Free energy of the three-species Widom–Rowlinson gas on the square lattice with second neighbours

The infinite square lattice with second neighbours has a site at each integer (x,y). Sites that differ by (1,0) or (0,1) share a bond of type 1, and those that differ by (1,−1) or (1,1) share a bond of type 2. Each site is empty (0, with n = 0) or holds a particle a, b or c (n = 1). cᵢⱼ is 1 for two particles of different species and otherwise 0. The Boltzmann weight has a factor (1 − cᵢⱼ) for each bond of type 1, (1/8)^cᵢⱼ for each bond of type 2 and 8^nᵢ for each site. Bound κ = lim Z^(1/N), where Z sums these weights on a rectangle of N sites with free boundaries. The free energy per site is −kT ln κ.

Bounds are rounded outwards (lower ones down, upper ones up), and the gaps between them come from the printed numbers.

Let λₙ and μₙ be the growth factors of Z per row on an open strip and on a cylinder, with rows of n sites. Building Z column by column instead uses a matrix S that is symmetric, because the weights are mirror symmetric. Rayleigh's principle for S, with half of a strip as trial vector, gives κ^(n−m) ≥ λₙ/λₘ for odd m < n, and tr Sⁿ gives κⁿ ≤ μₙ for even n (Calkin–Wilf).

Each growth factor is the top eigenvalue of a transfer matrix T. Rows equivalent under spatial symmetry, exchanging b with c or exchanging a with b form one class. Entry (i, j) sums the weights of all rows of class j that can follow one of class i. Rows that are forbidden, or that nothing can follow, are left out.

Strip of 1, on 0, a: T = [1 24; 1 8], so λ₁ = (9 + √145)/2 ≈ 10.521.
Strip of 2, on 00, 0a, aa: T = [1 48 192; 1 18 64; 1 16 64] has the characteristic factor x³ − 83x² − 30x + 256, so λ₂ ≈ 83.323.
Cylinder of 2, joined both ways round, on 00, 0a, aa: 4T = [4 192 768; 4 65 256; 4 64 256] has the characteristic factor x³ − 325x² − 2300x + 2048, so μ₂ ≈ 82.978.
Strip of 3, on 000, 00a, 0a0, 0aa, a0a, a0b, aaa: 8T = [8 384 192 3072 1536 3072 12288; 8 256 80 1152 512 1024 4096; 8 160 64 1024 528 272 4096; 8 144 64 1024 512 128 4096; 8 128 66 1024 512 0 4096; 8 128 17 128 0 512 0; 8 128 64 1024 512 0 4096] maps (265, 93, 89, 88, 88, 5, 88) to (1557128, 545048, 521080, 517464, 515514, 29361, 515336), so 521080/89 ≤ 8λ₃ ≤ 517464/88. Numerically, λ₃ ≈ 732.59.
Cylinder of 3, on 000, 00a, 0aa, aaa: 4T = [4 288 2304 6144; 4 112 776 2048; 4 97 768 2048; 4 96 768 2048] maps (3, 1, 1, 1) to (8748, 2948, 2925, 2924), so 8748/3 ≤ 4μ₃ ≤ 2948. Numerically, μ₃ ≈ 731.26.

Each eigenvalue lies between a Rayleigh quotient and the largest ratio (Tv)ᵢ/vᵢ of a positive vector (Collatz–Wielandt), and what follows uses those enclosures unrounded, or the exact values. The table takes the best m, and gives the least gap so far in ln κ over the estimated entropy, Δ ≈ 0.35 per site. The time at n = 5 includes finding μ₅.
n | m | κ ≥ | κ ≤ | gap/Δ | time
2 | 1 | 7.9198 | 9.1093 | 40% | <0.01 s
3 | 1 | 8.3445 | – | 25% | <0.01 s
4 | 3 | 8.9649 | 9.0010 | 1.1% | <0.01 s
5 | 3 | 8.9796 | – | 0.68% | 0.02 s
6 | 5 | 8.99913 | 9.00002 | 0.028% | 0.07 s
7 | 5 | 8.99950 | – | 0.017% | 0.06 s
8 | 7 | 8.99998453 | 9.00000628 | 0.00069% | 2 s
9 | 7 | 8.999993 | – | 0.00042% | 1 s

The trial vector may also weight the states 0, a, b, c along each side of the strip: (1, 1, 0, 0) lifts √(λ₃/λ₁) from 8.3445921 to 9.0000030, and (1, 1, 0, 0) lifts λ₄/λ₃ from 8.96496798 to 9.00000609.

Altogether 9.00000609 ≤ κ ≤ 9.00000628, so 2.197225254 ≤ ln κ ≤ 2.197225276. With all weights raised to the powers 1 ∓ 0.005, μ₈ gives κ ≤ 8.91725995 and κ ≤ 9.08361746. As ln κ is convex in that power, chords to κ ≥ 9.00000609 bound its slope, the mean log weight per site: 1.8473 ≤ ⟨ln w⟩ ≤ 1.8495. So the entropy has 0.3477 ≤ ln κ − ⟨ln w⟩ ≤ 0.3500.